Hydrogen in a spherical cavity with a screening cloud: Temple and Lehmann bounds

In atomic units, H = −½∇² − 1/r + 0.75 − 0.0625r² acts in the 3D continuum region r < 2, with ψ = 0 at r = 2. The terms after the first two are the potential of a uniform cloud of charge −1 that fills the ball. Enclose E, the second level with ℓ = 0. Levels are counted within that sector.

Bounds, including intermediate ones, are rounded outwards (lower ones down, upper ones up). Gaps and percentages come from the printed numbers.

If E < ρ ≤ E₃, the third level, then (H − E)(H − ρ) ≥ 0. That gives Temple's E ≥ ⟨H⟩ − variance/(ρ − ⟨H⟩) whenever ⟨H⟩ < ρ. The terms 0.75 − 0.0625r² are at least 0.5. Removing the wall at r = 2 lowers every level, to the Coulomb level n = 3, so E₃ ≥ −1²/(2·3²) + 0.5 ≥ 0.4444. A share 0.21 of the kinetic energy holds −1/r above its level n = 1, −0.5/0.21. The other 0.79 sees the empty cavity, whose third level exceeds 11.1, so E₃ ≥ 0.79·11.1 − 0.5/0.21 + 0.5 ≥ 6.888. The tangent 1/r ≤ (3/32)/r² + 8/3 turns the empty cavity's Bessel order 1/2 into 1/4. That function's third positive zero exceeds 9.042, so E₃ ≥ 9.042²/8 − 8/3 + 0.5 ≥ 8.053. Rounding down, take ρ = 8.

Put r = 2x and write the radial function as f(x). On 0 < x < 1,
  Hf = [−x f″ − 2f′ − (4 − 6x + 2x³)f]/(8x).
The measure is x² dx, and f needs f(1) = 0. The first four basis functions are
  f₁ = 1 − x,  Hf₁ = −(1/4)/x + 5/4 − (3/4)x − (1/4)x² + (1/4)x³
  f₂ = x − x²,  Hf₂ = −(1/4)/x + 1/4 + (5/4)x − (3/4)x² − (1/4)x³ + (1/4)x⁴
  f₃ = x² − x³,  Hf₃ = −3/4 + x + (5/4)x² − (3/4)x³ − (1/4)x⁴ + (1/4)x⁵
  f₄ = x³ − x⁴,  Hf₄ = −(3/2)x + 2x² + (5/4)x³ − (3/4)x⁴ − (1/4)x⁵ + (1/4)x⁶
i, j | ⟨fᵢ, fⱼ⟩ | ⟨fᵢ, Hfⱼ⟩ | ⟨Hfᵢ, Hfⱼ⟩
1, 1 | 1/30 | 19/840 | 689/20160
1, 2 | 1/60 | 17/1120 | 1693/40320
2, 2 | 1/105 | 73/5040 | 701/11088
1, 3 | 1/105 | 13/1260 | 4073/110880
2, 3 | 1/168 | 29/2520 | 13969/221760
3, 3 | 1/252 | 283/27720 | 7723/102960
1, 4 | 1/168 | 37/5040 | 3833/110880
2, 4 | 1/252 | 25/2772 | 181781/2882880
3, 4 | 1/360 | 137/15840 | 93/1144
4, 4 | 1/495 | 1867/240240 | 133817/1441440

The 2×2 secular equation 1344ε² − 6512ε + 3293 = 0 has roots 0.57359 and 4.2717 (rounded up), so E ≤ 4.2717. Lehmann's vector, which maximizes the Temple bound, is near
  f = 4f₁ − 9f₂ = 4 − 13x + 9x²,
  Hf = (5/4)/x + 11/4 − (57/4)x + (23/4)x² + (13/4)x³ − (9/4)x⁴,
with ⟨H⟩ = 743/176 ≈ 4.222 and variance 7.422. Subtracting 7.422/3.778 ≈ 1.965 gives E ≥ 2.25.
The 3×3 secular equation 6336ε³ − 101424ε² + 350658ε − 168077 = 0 has roots 0.56993, 4.1085 and 11.330 (rounded up), so E ≤ 4.1085. Lehmann's vector is near
  f = 2f₁ − 6f₂ + 3f₃ = 2 − 8x + 9x² − 3x³,
  Hf = 1/x − 5/4 − 6x + (31/4)x² − (1/4)x³ − (9/4)x⁴ + (3/4)x⁵,
with ⟨H⟩ = 453/110 ≈ 4.118 and variance 4.304. Subtracting 4.304/3.882 ≈ 1.109 gives E ≥ 3.00.
The 4×4 secular equation ε⁴ − 38.6678ε³ + 412.805ε² − 1241.36ε + 580.346 ≈ 0 has roots 0.56980, 3.9978, 11.056 and 23.045 (rounded up), so E ≤ 3.9978. Lehmann's vector is near
  f = 7f₁ − 7f₂ − 29f₃ + 24f₄ = 7 − 14x − 22x² + 53x³ − 24x⁴,
  Hf = 115/4 − 79x + (61/4)x² + (221/4)x³ − (25/2)x⁴ − (53/4)x⁵ + 6x⁶,
with ⟨H⟩ = 114698/28613 ≈ 4.0086 and variance 0.1229. Subtracting 0.1229/3.991 ≈ 0.0308 gives E ≥ 3.9778.

More polynomials close the gap, which is given relative to Δ = E₃ − E ≈ 5.99:
functions | Ritz upper | Temple with Ritz's vector | Lehmann lower | gap/Δ | seconds
2 | 4.3 | 2.2 | 2.2 | 0.35 | 0.003
3 | 4.2 | 3.0 | 3.0 | 0.20 | 0.004
4 | 3.998 | 3.932 | 3.978 | 0.0033 | 0.004
5 | 3.9949 | 3.9821 | 3.9899 | 8.3e-4 | 0.009
7 | 3.9943744 | 3.9943484 | 3.9943649 | 1.6e-6 | 0.008
9 | 3.9943739740 | 3.9943739605 | 3.9943739696 | 7.3e-10 | 0.01

The lower bound that each floor gives, with four functions (the last is min Hψ/ψ for a polynomial with two nodes):
floor | ρ | Lehmann
free atom | 0.4444 | no bound
shared kinetic energy | 6.888 | 3.9673
inverse-square tangent | 8.053 | 3.9790
local energy | 9.98 | 3.9892
At ρ = 8, raising the lower bound from 3.978 to 3.9943739696 closes 82% of the 4-function gap.

Local-energy bounds on the lowest level at four values of ℓ:
ℓ | lower | upper
0 | 0.5697 | 0.5698
1 | 2.2377 | 2.2378
2 | 3.9705 | 3.9706
3 | 5.9719 | 5.9720
So E lies above the lowest levels of ℓ = 0, 1 and 2, and below every level of ℓ = 3.